He⁺ beside a point charge of −3 at a separation of 1.5: a moment bootstrap for the energy, and which identities to add

An electron moves around two fixed point charges on the z axis: A, of charge 2, at z = −0.75, and B, of charge −3, at z = 0.75. Its distances are a from A and b from B. E is the ground-state energy. In atomic units, without the constant Coulomb energy between A and B,
  H = −∇²/2 + V, with V = 3/b − 2/a.
A large variational calculation gives E ≈ −0.19689 (computed), and the continuum starts at 0. The task is to prove a lower bound without a basis set.

Use the prolate spheroidal coordinates λ = 2(a + b)/3 and μ = 2(a − b)/3, and let p = λ² − μ², so that λ ≥ 1, −1 ≤ μ ≤ 1 and V = 4λ/(3p) + 20μ/(3p). The lowest state is unique and has no nodes, so it is a function of λ and μ. With Δ = ∇²,
  |∇λ|² = 16(λ² − 1)/(9p), |∇μ|² = 16(1 − μ²)/(9p), ∇λ·∇μ = 0, Δλ = 32λ/(9p), Δμ = −32μ/(9p).

Let ψ be the lowest state, ⟨X⟩ the mean of X with weight |ψ|², and g = ∇ ln ψ. For any function f, ⟨f(H − E)⟩ = 0, which after integrating by parts reads
  ⟨f|g|²/2 + f(V − E) − Δf/4⟩ = 0.
For any vector field Y, integrating by parts gives
  ⟨Y·g + div Y/2⟩ = 0,
where div(h∇v) = ∇h·∇v + hΔv. Here Y and ∇f must stay bounded near the charges, have no jumps, and grow at most like a power, so that no boundary term is left. The bootstrap keeps a few of these identities, forgets that they come from a wave function, and allows any probability distribution of the configuration and of g that satisfies them. The bound is the lowest energy of any allowed distribution. An identity that this distribution already satisfies can't improve it alone. One that it violates may not either, if other distributions tie with it. To prove a bound, add the identities with multipliers, so that f and Y become sums. Completing the square in g gives
  ⟨f(V − E) − Δf/4 + div Y/2 − |Y|²/(2f)⟩ ≤ 0, provided that f ≥ 0.
So if the function in these brackets is nowhere negative with E₀ in place of E, then (E − E₀)⟨f⟩ ≥ 0, and E ≥ E₀. “Proved” means that this was verified rigorously for all configurations by Bernstein subdivision. Proved bounds are rounded down, and the gaps and their percentages come from the bounds and E as printed. Limits are for ε → 0⁺, and a vanishing probability can still add to a mean that is large there. The distributions are rounded, so they meet even the kept identities only to within about 3% of their terms.

Each round scans a list of 28 simple identities for single additions, taking each f with its matching Y. It also looks for groups, by adding all the identities up to some degree and, if they gain, dropping the least useful in turn. It sets aside additions that gain too little, are numerically doubtful, or would bring more than 6 new identities or 17 in all. Of the rest it keeps the one with the largest estimate of ln(old gap/new gap)/(n + 1), even if another has a better bound. Here n is the number of identities added, and the gap is to the computed E. Any other additions shown are picked afterwards, and only if their bounds are worse and don't nearly tie. The tests on the distributions also come afterwards, and play no part in the choice.

Start with (1) and (2):
  (1) f = 1: ⟨|g|²⟩/2 + 4⟨λ/p⟩/3 + 20⟨μ/p⟩/3 − E = 0.
  (2) Y = ∇λ: ⟨∇λ·g⟩ + 16⟨λ/p⟩/9 = 0.
With f = 1 and Y = 3∇λ, E ≥ −8 is proved, which leaves a gap of 7.8 to the computed E.
The allowed distribution with the lowest energy is about this one (computed), which no wave function has:
  probability 1 at λ = 1/ε + 1, μ = 0 (far away, in the midplane), with g = −3∇λ
  probability 6ε at λ = 1, μ = ε − 1 (at A), with g = −3∇λ

Round 1. Some of the candidate identities, tested on this distribution with E = −8:
  (3) Y = ∇μ: ⟨∇μ·g⟩ − 16⟨μ/p⟩/9 = 0.
    Here the left side is 0 + 5.33 ≈ 5.33.
  (4) f = λ: ⟨λ|g|²⟩/2 − 8⟨λ/p⟩/9 + 4⟨λ²/p⟩/3 + 20⟨λμ/p⟩/3 − E⟨λ⟩ = 0.
    Here the left side tends to +∞.
  (5) Y = λ∇λ: ⟨λ∇λ·g⟩ + 8⟨λ²/p⟩/3 − 8⟨1/p⟩/9 = 0.
    Here the left side tends to −∞.
Adding identities to those kept so far would give (computed):
  (3) and (4): E ≥ −0.4
  (4) and (5): E ≥ −5.2
Keep (3) and (4). Leaving one of them out would give, for example (computed):
  (4) alone: E ≥ −5.2
  (3) alone: E ≥ −1.2
With f = 1 + 0.2λ and Y = 1.71∇λ + 2.2∇μ, E ≥ −0.385 is proved, which leaves a gap of 0.19.
The allowed distribution with the lowest energy is about this one (computed), which no wave function has:
  probability 0.74 at λ = 2.33, μ = −1 (on the axis, 1.0 from A), with g = −1.17∇λ − 1.5∇μ
  probability 0.26 at λ = 1, μ = −0.66 (between A and B, 0.26 from A), with g = −1.43∇λ − 1.83∇μ

Round 2. Some of the candidate identities, tested on this distribution with E = −0.385:
  (6) Y = μ∇λ: ⟨μ∇λ·g⟩ + 16⟨λμ/p⟩/9 = 0.
    Here the left side is 1.54 − 1.23 ≈ 0.31.
  (7) Y = λμ∇μ: ⟨λμ∇μ·g⟩ + 8⟨λ/p⟩/9 − 8⟨λμ²/p⟩/3 = 0.
    Here the left side is 0.56 + 0.76 − 1.57 ≈ −0.25.
  (8) f = μ: ⟨μ|g|²⟩/2 + 8⟨μ/p⟩/9 + 4⟨λμ/p⟩/3 + 20⟨μ²/p⟩/3 − E⟨μ⟩ = 0.
    Here the left side is −1.41 − 0.42 − 0.92 + 2.45 − 0.35 ≈ −0.65.
  (5) as above.
    Here the left side is −3.59 + 3.65 − 0.56 ≈ −0.50.
  (9) Y = λ∇μ: ⟨λ∇μ·g⟩ − 16⟨λμ/p⟩/9 = 0.
    Here the left side is −0.85 + 1.23 ≈ 0.38.
Adding identities to those kept so far would give (computed):
  (6): E ≥ −0.320
  (7): E ≥ −0.365
  (6) and (8): E ≥ −0.268
  (5): E ≥ −0.353
  (8) and (9): E ≥ −0.234
Keep (8) and (9). Leaving one of them out would give, for example (computed):
  (8) alone: E ≥ −0.271
  (9) alone: E ≥ −0.311
With f = 1 + 0.338λ − 0.37μ and Y = 2.236∇λ + (2.603 + 0.27λ)∇μ, E ≥ −0.235 is proved, which leaves a gap of 0.038.
The allowed distribution with the lowest energy is about this one (computed), which no wave function has:
  probability 0.54 at λ = 2, μ = −0.5 (1.1 from A), with g = −1.2∇λ − 1.69∇μ
  probability 0.31 at λ = 1.87, μ = −1 (on the axis, 0.65 from A), with g = −1.12∇λ − 1.55∇μ
  probability 0.15 at λ = 1, μ = −0.57 (between A and B, 0.32 from A), with g = −1.44∇λ − 1.85∇μ
  probability 0.26ε at λ = 1, μ = ε − 1 (at A), with g = −1.31∇λ − 1.68∇μ

Round 3. Some of the candidate identities, tested on this distribution with E = −0.235:
  (10) Y = μ∇μ: ⟨μ∇μ·g⟩ + 8⟨1/p⟩/9 − 8⟨μ²/p⟩/3 = 0.
    Here the left side is 0.443 + 0.551 − 0.966 ≈ 0.028.
  (5) as above.
    Here the left side is −3.00 + 3.63 − 0.55 ≈ 0.08.
  (11) f = μ²: ⟨μ²|g|²⟩/2 − 8⟨1/p⟩/9 + 8⟨μ²/p⟩/3 + 4⟨λμ²/p⟩/3 + 20⟨μ³/p⟩/3 − E⟨μ²⟩ = 0.
    Here the left side is 0.70 − 0.55 + 0.97 + 0.68 − 2.09 + 0.12 ≈ −0.17.
  (12) Y = μ²∇μ: ⟨μ²∇μ·g⟩ + 16⟨μ/p⟩/9 − 32⟨μ³/p⟩/9 = 0.
    Here the left side is −0.24 − 0.80 + 1.11 ≈ 0.07.
  (13) f = λμ: ⟨λμ|g|²⟩/2 + 4⟨λ²μ/p⟩/3 + 20⟨λμ²/p⟩/3 − E⟨λμ⟩ = 0.
    Here the left side is −1.73 − 1.31 + 3.38 − 0.28 ≈ 0.06.
  (14) Y = λμ∇λ: ⟨λμ∇λ·g⟩ + 8⟨λ²μ/p⟩/3 − 8⟨μ/p⟩/9 = 0.
    Here the left side is 2.08 − 2.61 + 0.40 ≈ −0.13.
  (15) Y = λ²∇μ: ⟨λ²∇μ·g⟩ − 16⟨λ²μ/p⟩/9 = 0.
    Here the left side is −1.79 + 1.74 ≈ −0.05.
Adding identities to those kept so far would give (computed):
  (5), (10), (11) and (12): E ≥ −0.214
  (13) and (14): E ≥ −0.230
  (15): no gain (meaning under about 1% of what is left to gain)
Keep (5), (10), (11) and (12). Leaving one of them out would give, for example (computed):
  (5), (10) and (12) alone: E ≥ −0.224
  (5), (10) and (11) alone: E ≥ −0.218
With f = 1 + 0.595λ − 0.34μ − 0.3μ² and Y = (2.1455 + 0.28λ)∇λ + (2.387 + 1.12λ + 0.4μ − 0.2μ²)∇μ, E ≥ −0.2148 is proved, which leaves a gap of 0.018.
The allowed distribution with the lowest energy is about this one (computed), which no wave function has:
  probability 0.454 at λ = 1.9, μ = −0.88 (0.77 from A), with g = −1.22∇λ − 1.82∇μ
  probability 0.34 at λ = 1.87, μ = −0.51 (1.0 from A), with g = −1.21∇λ − 1.91∇μ
  probability 0.073 at λ = 1, μ = −0.87 (between A and B, 0.098 from A), with g = −1.46∇λ − 1.81∇μ
  probability 0.066 at λ = 1, μ = −0.18 (between A and B, 0.62 from A), with g = −1.47∇λ − 2.08∇μ
  probability 0.055 at λ = 1.96, μ = −1 (on the axis, 0.72 from A), with g = −1.22∇λ − 1.81∇μ
  probability 0.012 at λ = 7, μ = 1 (on the axis, 4.5 from B), with g = −0.907∇λ − 2.3∇μ

Round 4. Some of the candidate identities, tested on this distribution with E = −0.2148:
  (16) f = λ²: ⟨λ²|g|²⟩/2 + 8⟨1/p⟩/9 − 8⟨λ²/p⟩/3 + 4⟨λ³/p⟩/3 + 20⟨λ²μ/p⟩/3 − E⟨λ²⟩ = 0.
    Here the left side is 5.63 + 0.58 − 3.73 + 3.18 − 6.88 + 0.81 ≈ −0.41.
  (15) as above.
    Here the left side is −1.82 + 1.83 ≈ 0.01.
  (17) f = λ³: ⟨λ³|g|²⟩/2 + 8⟨λ/p⟩/3 − 16⟨λ³/p⟩/3 + 4⟨λ⁴/p⟩/3 + 20⟨λ³μ/p⟩/3 − E⟨λ³⟩ = 0.
    Here the left side is 12.4 + 2.4 − 12.7 + 6.2 − 11.0 + 2.1 ≈ −0.6.
  (18) Y = λ³∇λ: ⟨λ³∇λ·g⟩ + 40⟨λ⁴/p⟩/9 − 8⟨λ²/p⟩/3 = 0.
    Here the left side is −17.4 + 20.6 − 3.7 ≈ −0.5.
  (19) Y = μ²∇λ: ⟨μ²∇λ·g⟩ + 16⟨λμ²/p⟩/9 = 0.
    Here the left side is −0.987 + 0.988 ≈ 0.001.
  (6) as above.
    Here the left side is 1.19 − 1.20 ≈ −0.01.
Adding identities to those kept so far would give (computed):
  (15), (16), (17) and (18): E ≥ −0.2038
  (19): no gain
  (6): E ≥ −0.2141
Keep (15), (16), (17) and (18). Leaving one of them out would give, for example (computed):
  (16), (17) and (18) alone: E ≥ −0.2086
With f = 1 + 0.3765λ − 0.112μ − 0.08λ² − 0.1μ² + 0.005λ³ and Y = (1.9726 − 0.16λ − 0.0003λ³)∇λ + (2.355 + 0.61λ + 0.64μ − 0.095λ² + 0.06μ²)∇μ, E ≥ −0.204 is proved, which leaves a gap of 0.0071.
The allowed distribution with the lowest energy is about this one (computed), which no wave function has:
  probability 0.559 at λ = 1.63, μ = −0.86 (0.58 from A), with g = −1.18∇λ − 1.79∇μ
  probability 0.22 at λ = 2.25, μ = −0.24 (1.5 from A), with g = −1.06∇λ − 2.04∇μ
  probability 0.11 at λ = 4.4, μ = −1 (on the axis, 2.6 from A), with g = −0.804∇λ − 1.69∇μ
  probability 0.074 at λ = 1, μ = −0.31 (between A and B, 0.52 from A), with g = −1.37∇λ − 2.02∇μ
  probability 0.037 at λ = 1, μ = −0.88 (between A and B, 0.090 from A), with g = −1.37∇λ − 1.78∇μ

Round 5. Some of the candidate identities, tested on this distribution with E = −0.204:
  (13) as above.
    Here the left side is −1.77 − 1.34 + 3.46 − 0.29 ≈ 0.06.
  (14) as above.
    Here the left side is 2.29 − 2.68 + 0.39 ≈ 0.00.
  (7) as above.
    Here the left side is 0.61 + 0.75 − 1.38 ≈ −0.02.
  (19) as above.
    Here the left side is −0.926 + 0.922 ≈ −0.004.
  (20) Y = λ²∇λ: ⟨λ²∇λ·g⟩ + 32⟨λ³/p⟩/9 − 16⟨λ/p⟩/9 = 0.
    Here the left side is −7.44 + 8.96 − 1.50 ≈ 0.02.
Adding identities to those kept so far would give (computed):
  (7), (13) and (14): E ≥ −0.2013
  (19): E ≥ −0.2037
  (20): no gain
Keep (7), (13) and (14). Leaving one of them out would give, for example (computed):
  (13) and (14) alone: E ≥ −0.2023
  (7) and (13) alone: E ≥ −0.2022
With f = 1 + 0.6727λ − 0.736μ − 0.126λ² + 0.25λμ − 0.34μ² + 0.009λ³ and Y = (2.5972 − 0.17λ + 0.145λμ + 0.0005λ³)∇λ + (2.764 + 0.712λ − 0.12μ − 0.046λ² + 0.25λμ − 0.28μ²)∇μ, E ≥ −0.2015 is proved, which leaves a gap of 0.0046.

With 17 identities, the gap is 0.059% of the first one, and 2.3% of the binding energy.